Weighted clusters for the transverse-field Ising ferromagnet on the staggered dimer square lattice, J = (−0.5, −0.3, −1), h = 3

Spins 1/2 with Pauli matrices X, Y, Z sit on the infinite staggered dimer square lattice. Its 2D cell has two sites (A1, A2), and A2(−1,1) is A2 shifted by (−1,1) cells. Each cell's four bonds form three symmetry classes:
class 1, J₁ = −0.5: A1–A2 (making dimers)
class 2, J₂ = −0.3: A1–A2(−1,1) (making dimers)
class 3, J₃ = −1: A1–A2(−1,0), A1–A2(0,1) (making chains)
H = Σ J ZᵢZⱼ − h Σ Xᵢ counts each bond once, with h = 3. Bound the ground-state energy per site, e.

Bounds are rounded outwards (lower ones down, upper ones up), and a tiny safety margin can shift even round values. Gaps and percentages come from the printed numbers.

Let z₁, z₂, z₃ be the means of ⟨ZZ⟩ over each class and x that of ⟨X⟩ over the sites. Then e = −0.25 z₁ − 0.15 z₂ − z₃ − 3x. A site's X term anticommutes with its half of its bonds, of norm 1.4. Their squares add, so e ≥ −√(3² + 1.4²) ≥ −3.3106.

Any state bounds e from above. These repeat a unit along the given cell vectors, perhaps with commuting or disjoint gates on top, so that interval arithmetic can evaluate them on the infinite lattice.
optimized unit | repeated by | e ≤
two unentangled spins | (1,0) (0,1) | −3 + 10⁻⁶
two spins with 4 commuting gates exp(−iθSᶻSᶻ), one a bond, in local axes | (1,0) (0,1) | −3.0941
one 16-site cluster | (2,−2) (1,3) | −3.0816
one 16-site cluster joined by four 4-site gates | (2,−2) (1,3) | −3.0991

For Anderson's cluster bound, spread one cell's total couplings, −0.5 for z₁, −0.3 for z₂, −2 for z₃ and −6 for x, over the matching terms in a cluster, to make an operator W. Averaged over its symmetry copies, ⟨W⟩ = 2e in the ground state, so e ≥ λ/2 for its lowest eigenvalue λ. The weights can be tuned, and other terms added with weights that cancel over equivalent places, since neither changes that average. These are four of 34 clusters tried with tuned weights, each the best trade-off of bound and simplicity in its size range, except III, picked as a weaker contrast:
I, A1 with its four neighbours: A1, A2(−1,1), A2, A2(−1,0), A2(0,1)
II, a class-3 bond with its six neighbours: A1, A2(−1,0), A1(0,−1), A2(−1,1), A2, A1(−1,0), A2(0,1), A1(−1,−1)
III, a class-2 bond with two of its six neighbours and four further sites: A1, A2(−1,1), A2, A1(−1,1), A1(1,0), A1(0,−1), A2(−2,1), A2(−1,2)
IV, a class-3 bond with its six neighbours and two further sites: A1, A2(−1,0), A1(0,−1), A2(−1,1), A2, A1(−1,0), A2(0,1), A1(−1,−1), A1(1,1), A2(−2,−1)

The table has certified lower bounds on e, with the number of free weights in brackets. The gap is from a row's best bound to the best trial state's energy, relative to that energy's magnitude, 3.0991.
cluster | sites | bonds by class | equal weights | tuned weights | added pair terms | added three-site terms | gap | seconds
I | 5 | 1+1+2 | −3.2479 | −3.1334 (3) | −3.1330 (6) | none free | 1.1% | <0.1
II | 8 | 2+2+5 | −3.1695 | −3.1162 (5) | −3.1118 (18) | −3.1118 (73) | 0.41% | 1
III | 8 | 2+1+4 | −3.2045 | −3.1581 (2) | none free | none free | 1.9% | 0.5
IV | 10 | 2+2+7 | −3.1631 | −3.1116 (7) | −3.1082 (37) | not run | 0.29% | 2
On IV, tuned weights close 80% of the gap from −3.1631 and added pair terms 5.3%. The 5 sites of I beat the 8 of III by 0.0251.

Number the sites of II from 1 to 8. Each row's terms share its weight evenly.
for | terms | equal weight | mean in a ground state of that W | tuned weight
z₁ | 1–5, 2–6 | −0.5 | 0.205 | −0.5
z₂ | 1–4, 2–3 | −0.3 | 0.147 | −0.3
z₃ | 1–2 | −0.4 | 0.309 | −0.99
z₃ | 1–7, 2–8 | −0.8 | 0.275 | −0.97
z₃ | 3–5, 4–6 | −0.8 | 0.276 | −0.04
x | 1, 2 | −1.5 | 0.895 | −5.21
x | 3, 4 | −1.5 | 0.953 | −0.1
x | 5, 6 | −1.5 | 0.943 | −0.26
x | 7, 8 | −1.5 | 0.960 | −0.43
Equal weights let x be 0.895 on site 1 but 0.960 on the equivalent site 7. Tuning gives these two terms the weights −2.6 and −0.22, and both means become 0.950 in a mixture of the tuned W's lowest states. With these rounded weights, interval Cholesky factorization proves W ≥ −6.2324, so e ≥ −3.1162.

That optimum still tells apart operators that the lattice makes equivalent. Added terms equalize the set below, the best of up to four tried, using three of the 13 further free weights.
added terms | mean beforehand | weight
Z₂Z₄, Z₁Z₃ | 0.085 | −0.09
Z₂Z₅, Z₁Z₆ | 0.088 | −0.06
Z₄Z₇, Z₃Z₈ | 0.168 | 0.06
Z₅Z₇, Z₆Z₈ | 0.182 | 0.09
The nine earlier weights are now −0.5, −0.3, −0.98, −0.99, −0.03, −5.5, −0.12, −0.18, −0.2. With this rounding, W ≥ −6.2245, so e ≥ −3.1123, a gain of 0.0039. The table's −3.1118 comes from a separate certificate, with all 18 free weights tuned to seven decimals.

The best lower bound is the table's entry for IV with added pair terms, whose certificate isn't printed. So −3.1082 ≤ e ≤ −3.0991, which is 0.0991 to 0.1082 below the unentangled state's −3. Quantum Monte Carlo on 968 sites at temperature 1/10 gives an uncertified −3.1020 ± 0.0008.
uncertified mean | optimum of cluster IV | best trial state | difference × coefficient in e
z₁ | 0.1270 | 0.0905 | 0.0091
z₂ | 0.1056 | 0.0597 | 0.0069
z₃ | 0.1938 | 0.1705 | 0.0233
x | 0.9556 | 0.9657 | −0.0303
The last column adds up to 0.0090, which differs from cluster IV's gap of 0.0091 owing to rounding.

Retuning cluster IV, without added terms, at other values of h gives these bounds, beside its uncertified means:
h | e ≥ | z₁ | z₂ | z₃ | x
0 | −1.4001 | 1.00 | 1.00 | 1.00 | 0.00
1 | −1.5824 | 0.86 | 0.86 | 0.86 | 0.37
2 | −2.1977 | 0.34 | 0.31 | 0.39 | 0.84
4 | −4.0795 | 0.09 | 0.07 | 0.14 | 0.98
5 | −5.0622 | 0.07 | 0.05 | 0.11 | 0.99
7 | −7.0435 | 0.04 | 0.03 | 0.07 | 0.99
Used as a trial state at another h, the original ground state has energy e + (−x)(h − 3), which can't be below that row's bound. Since e ≤ −3.0991, h = 4 gives x ≤ (−4.0795 + 3.0991)/(−1) ≤ 0.981 and h = 2 gives x ≥ (−2.1977 + 3.0991)/1 ≥ 0.901.